How much charge puts NeLi¹²⁺'s 1sσ level at −72?

An electron in ℝ³ has H = −½Δ − λ(10/r_A + 3/r_B) in atomic units, with A and B fixed 0.25 apart. 1sσ is the lowest level with axial angular momentum 0. We enclose the coupling λ at which its energy is −72.

Bounds are rounded outwards (lower ones down, upper ones up), and the denominator ⟨P·WP⟩ is rounded down. Gaps come from the printed bounds.

Put ξ = (r_A+r_B)/0.25, η = (r_B−r_A)/0.25 and ψ = e^(−1.5ξ)P(ξ,η). Times 2r_Ar_B, the equation becomes LP = λWP, with W = 3.25ξ + 1.75η ≥ 1.5 and
LP = −(ξ²−1)(P_ξξ − 3P_ξ) − 2ξ(P_ξ − 1.5P) − (1−η²)(P_ηη − 2.25P) + 2ηP_η.
L is symmetric for the weight e^(−3ξ), under which ξ and η are independent, with ⟨ξ⟩ = 4/3, ⟨ξ²⟩ = 17/9, ⟨η²⟩ = 1/3, ⟨η⁴⟩ = 1/5, ⟨η⁶⟩ = 1/7, ⟨η⁸⟩ = 1/9 and ⟨η¹⁰⟩ = 1/11.

λ is the lowest eigenvalue of this problem, and Temple's bound needs a floor ρ under the second. The values of 1/λ are the eigenvalues of the attraction relative to −½Δ + 72. For one charge Z they are (1/12)Z times 1 (once), 1/2, 1/3, …, from hydrogen's levels at m = 0. By Weyl's inequality, the sum's second is at most A's second plus B's first. So 1/λ₂ ≤ (5/6)(1/2) + (1/4)(1), and ρ = 3/2 will do. Adding the two top ones already gives λ ≥ 12/13.

L acts as
L(1) = 2.25 + 3ξ − 2.25η²,
L(η) = 4.25η + 3ξη − 2.25η³,
L(η²) = −2 + 8.25η² + 3ξη² − 2.25η⁴,
L(η³) = −6η + 14.25η³ + 3ξη³ − 2.25η⁵,
so P = 6 + 7η + 5η² + 2η³ has LP = 3.5 + 18ξ + 17.75η + 21ξη + 27.75η² + 15ξη² + 12.75η³ + 6ξη³ − 11.25η⁴ − 4.5η⁵ and WP = 19.5ξ + 10.5η + 22.75ξη + 12.25η² + 16.25ξη² + 8.75η³ + 6.5ξη³ + 3.5η⁴.
Then ⟨P·LP⟩/⟨P·WP⟩ ≈ 487.076/448.753, the mean, is between 1.0853 and 1.0854, so λ ≤ 1.0854. The residual f = LP − 1.09WP is
3.5 − 3.255ξ + 6.305η − 3.7975ξη + 14.3975η² − 2.7125ξη² + 3.2125η³ − 1.085ξη³ − 15.065η⁴ − 4.5η⁵.
Averaged over η, f² is about 42.806 − 63.295ξ + 24.576ξ², and its exact coefficients give ⟨f²⟩ ≤ 4.84. The variance is at most ⟨f²/W⟩/⟨P·WP⟩, and W ≥ 1.5 puts that under 4.84/(1.5×448.753) ≤ 0.00720. Temple's bound, mean − variance/(ρ − mean), is λ ≥ 1.0853 − 0.00720/(3/2 − 1.0854) ≥ 1.067.

Goerisch's device recovers what W ≥ 1.5 wastes: for any polynomial w, ⟨f²/W⟩ ≤ 2⟨fw⟩ − ⟨Ww²⟩ + ⟨(f−Ww)²⟩/1.5. From 3.23 at w = 0, the best w of degrees (0,1) in ξ and η gives 3.04 (λ ≥ 1.0689), (1,2) gives 1.63 (λ ≥ 1.0765), (1,4) gives 0.982 (λ ≥ 1.0800), (2,6) gives 0.884 (λ ≥ 1.0805) and (4,8) gives 0.870 (λ ≥ 1.0806).

At w = 0, dropping any term but the 6 from 6 + 7η + 5η² + 2η³ leaves [0.28, 1.21] without 7η, [0.56, 1.14] without 5η² and [1.012, 1.090] without 2η³.

Lehmann's method maximizes Temple's bound over all P of given degrees in ξ and η, still with ρ = 3/2. The small w has the same degrees as P, and the large w, which the gap refers to, one more in ξ and two more in η. Each row raises whichever degree turns out to help more.
degrees | λ ≥ (small w) | λ ≥ (large w) | λ ≤ | gap/λ | time
(0,0) | none | 0.741 | 1.270 | 49% | 4 ms
(0,1) | 0.799 | 0.987 | 1.124 | 13% | 4 ms
(0,2) | 1.037 | 1.065 | 1.089 | 2.2% | 7 ms
(0,3) | 1.0721 | 1.0806 | 1.0852 | 0.42% | 10 ms
(1,3) | 1.0803 | 1.0825 | 1.0845 | 0.18% | 30 ms
(1,4) | 1.08371 | 1.08405 | 1.08425 | 0.018% | 40 ms
(2,4) | 1.084029 | 1.084144 | 1.084236 | 0.0085% | 90 ms
(2,5) | 1.084197 | 1.084218 | 1.084231 | 0.0012% | 0.1 s
(3,5) | 1.0842218 | 1.0842266 | 1.0842302 | 0.00033% | 0.3 s

By scaling, charges 10 and 3 at the distance 0.25λ have the energy (−72)/λ². By the virial theorem, distance times energy falls as they part, so NeLi¹²⁺ at 0.25 has 1sσ above (−72)/1.084226 ≥ −66.41.